Testing the largest local energy for a cosh-type well on the line

(a) A particle on the line has H = −d²/dx² + V with V = (1/4) cosh⁴x − 2 sech²x − 36 sech⁴x (ħ²/2m = 1). E₀ is its lowest energy. The ground state has no node, so work among even states. Put y = sech²x ∈ (0, 1], so that y′ = −2y tanh x, tanh²x = 1 − y and V = 1/(4y²) − 2y − 36y². Let φ > 0 have −φ′/φ = W, where W = (3/y + 1) tanh x. Prove or refute the claim E₀ ≤ sup Hφ/φ.
(b) As in (a), with V = 2 cosh⁴x − 2 sech²x − 36 sech⁴x (which becomes 2/y² − 2y − 36y²) and W = (2/y + 4) tanh x.
(c) As in (a), with V = 9 cosh⁴x − 2 sech²x − 36 sech⁴x (which becomes 9/y² − 2y − 36y²) and W = (4/y + 2) tanh x.

Bounds are rounded outwards (lower ones down, upper ones up). Gaps and percentages come from the rounded numbers as printed.

(a) The local energy is U = Hφ/φ = V + W′ − W². Here
  W′ = 6/y − 3 + y and W² = 9/y² − 3/y − 5 − y
  U = −35/(4y²) + 9/y + 2 − 36y²
  y²(−20 − U) = 35/4 − 9y − 22y² + 36y⁴ = 36(y² − 2/5)² + (34/5)(y − 45/68)² + 41/3400 ≥ 0
so sup U ≤ −20. As W → ∞ as x → ∞, φ is normalizable and its energy is an average of U, and the claim is true.

The other half of Barta's inequality, E₀ ≥ inf U, holds for any other W too, and needs no decay. With W = ay tanh x, U = 1/(4y²) − (2a + 2)y + (−a² + 3a − 36)y² + a²y³, and inf U is largest near a = 7.46. For W = (31y/4) tanh x,
  W′ = 93y²/4 − 31y/2 and W² = 961y²/16 − 961y³/16
  U = 1/(4y²) − 35y/2 − 1165y²/16 + 961y³/16
  y²(U + 491/16) = 1/4 + 491y²/16 − 35y³/2 − 1165y⁴/16 + 961y⁵/16 = (y − 11/12)²(379/3456 + 107y/256 + 3581y²/96 + 961y³/16) + (78557/497664 − 49819y/331776) ≥ 0
so E₀ ≥ −491/16 > −30.688.

Upper bound. The state ψ = (sech x)^a has ⟨yⁿ⁺¹⟩/⟨yⁿ⟩ = 2(a + n)/(2a + 2n + 1), and kinetic energy a²/(2a + 1). So ⟨H⟩ = a²/(2a + 1) + (2a − 1)(2a − 3)/(16(a − 1)(a − 2)) − 4a/(2a + 1) − 144a(a + 1)/((2a + 1)(2a + 3)), which has a minimum near a = 7.49, and a = 8 gives E₀ ≤ 64/17 + 65/224 − 32/17 − 10368/323 < −29.926.

So −30.688 ≤ E₀ ≤ −29.926, a gap of 9.8% of the zero-point energy (7.81). Numerically (uncertified) E₀ ≈ −29.9438. On the same scale the lower bound misses it by 9.5%, and the upper bounds −20.000 and −29.926 by 127% and 0.23%.

(b) Here
  W′ = 4/y − 2 + 4y and W² = 4/y² + 12/y − 16y
  U = −2/y² − 8/y − 2 + 18y − 36y²
  y²(−112/5 − U) = 2 + 8y − 102y²/5 − 18y³ + 36y⁴ = (y − 2/3)²(2 + 30y + 36y²) + (8/5)(y − 5/6)² ≥ 0
so sup U ≤ −112/5 = −22.4. As W → ∞ as x → ∞, φ is normalizable and its energy is an average of U, and the claim is true.

With W = a tanh x, U = 2/y² − a² + (a² + a − 2)y − 36y², and inf U is largest near a = 7.76. For W = (31/4) tanh x,
  W′ = 31y/4 and W² = 961/16 − 961y/16
  U = 2/y² − 961/16 + 1053y/16 − 36y²
  y²(U + 113/4) = 2 − 509y²/16 + 1053y³/16 − 36y⁴ = (1 − y)[36y(y − 1/2)² + (49/8)(y − 4/7)² + y²/16] ≥ 0
so E₀ ≥ −113/4 = −28.25.

Upper bound. The state ψ = (sech x)^a has ⟨yⁿ⁺¹⟩/⟨yⁿ⟩ = 2(a + n)/(2a + 2n + 1), and kinetic energy a²/(2a + 1). So ⟨H⟩ = a²/(2a + 1) + (2a − 1)(2a − 3)/(2(a − 1)(a − 2)) − 4a/(2a + 1) − 144a(a + 1)/((2a + 1)(2a + 3)), which has a minimum near a = 7.92, and a = 8 gives E₀ ≤ 64/17 + 65/28 − 32/17 − 10368/323 < −27.8952.

So −28.2500 ≤ E₀ ≤ −27.8952, a gap of 4.4% of the zero-point energy (8.10). Numerically (uncertified) E₀ ≈ −27.89628. On the same scale the lower bound misses it by 4.4%, and the upper bounds −22.4000 and −27.8952 by 68% and 0.013%.

(c) Here
  W′ = 8/y − 4 + 2y and W² = 16/y² − 12 − 4y
  U = −7/y² + 8/y + 8 + 4y − 36y²
  y²(−69/8 − U) = 7 − 8y − 133y²/8 − 4y³ + 36y⁴ = 36(y² − y/18 − 1/3)² + (196/27)(y − 9/14)² + y²/216 ≥ 0
so sup U ≤ −69/8 = −8.625. As W → ∞ as x → ∞, φ is normalizable and its energy is an average of U, and the claim is true.

With W = a tanh x, U = 9/y² − a² + (a² + a − 2)y − 36y², and inf U is largest near a = 9.08. For W = (109/12) tanh x,
  W′ = 109y/12 and W² = 11881/144 − 11881y/144
  U = 9/y² − 11881/144 + 12901y/144 − 36y²
  y²(U + 299/15) = 9 − 45053y²/720 + 12901y³/144 − 36y⁴ = (y − 7/8)²[(1 − y)(1355/144 + 36y) + 323/2880] + 2(y − 11/12)² + (5393/184320 − 1301y/46080) ≥ 0
so E₀ ≥ −299/15 > −19.934.

Upper bound. The state ψ = (sech x)^a has ⟨yⁿ⁺¹⟩/⟨yⁿ⟩ = 2(a + n)/(2a + 2n + 1), and kinetic energy a²/(2a + 1). So ⟨H⟩ = a²/(2a + 1) + 9(2a − 1)(2a − 3)/(4(a − 1)(a − 2)) − 4a/(2a + 1) − 144a(a + 1)/((2a + 1)(2a + 3)), which has a minimum near a = 9.26, and a = 9 gives E₀ ≤ 81/19 + 2295/224 − 36/19 − 4320/133 = −84555/4256 < −19.867.

So −19.934 ≤ E₀ ≤ −19.867, a gap of 0.73% of the zero-point energy (9.13). Numerically (uncertified) E₀ ≈ −19.8735. On the same scale the lower bound misses it by 0.66%, and the upper bounds −8.625 and −19.867 by 123% and 0.071%.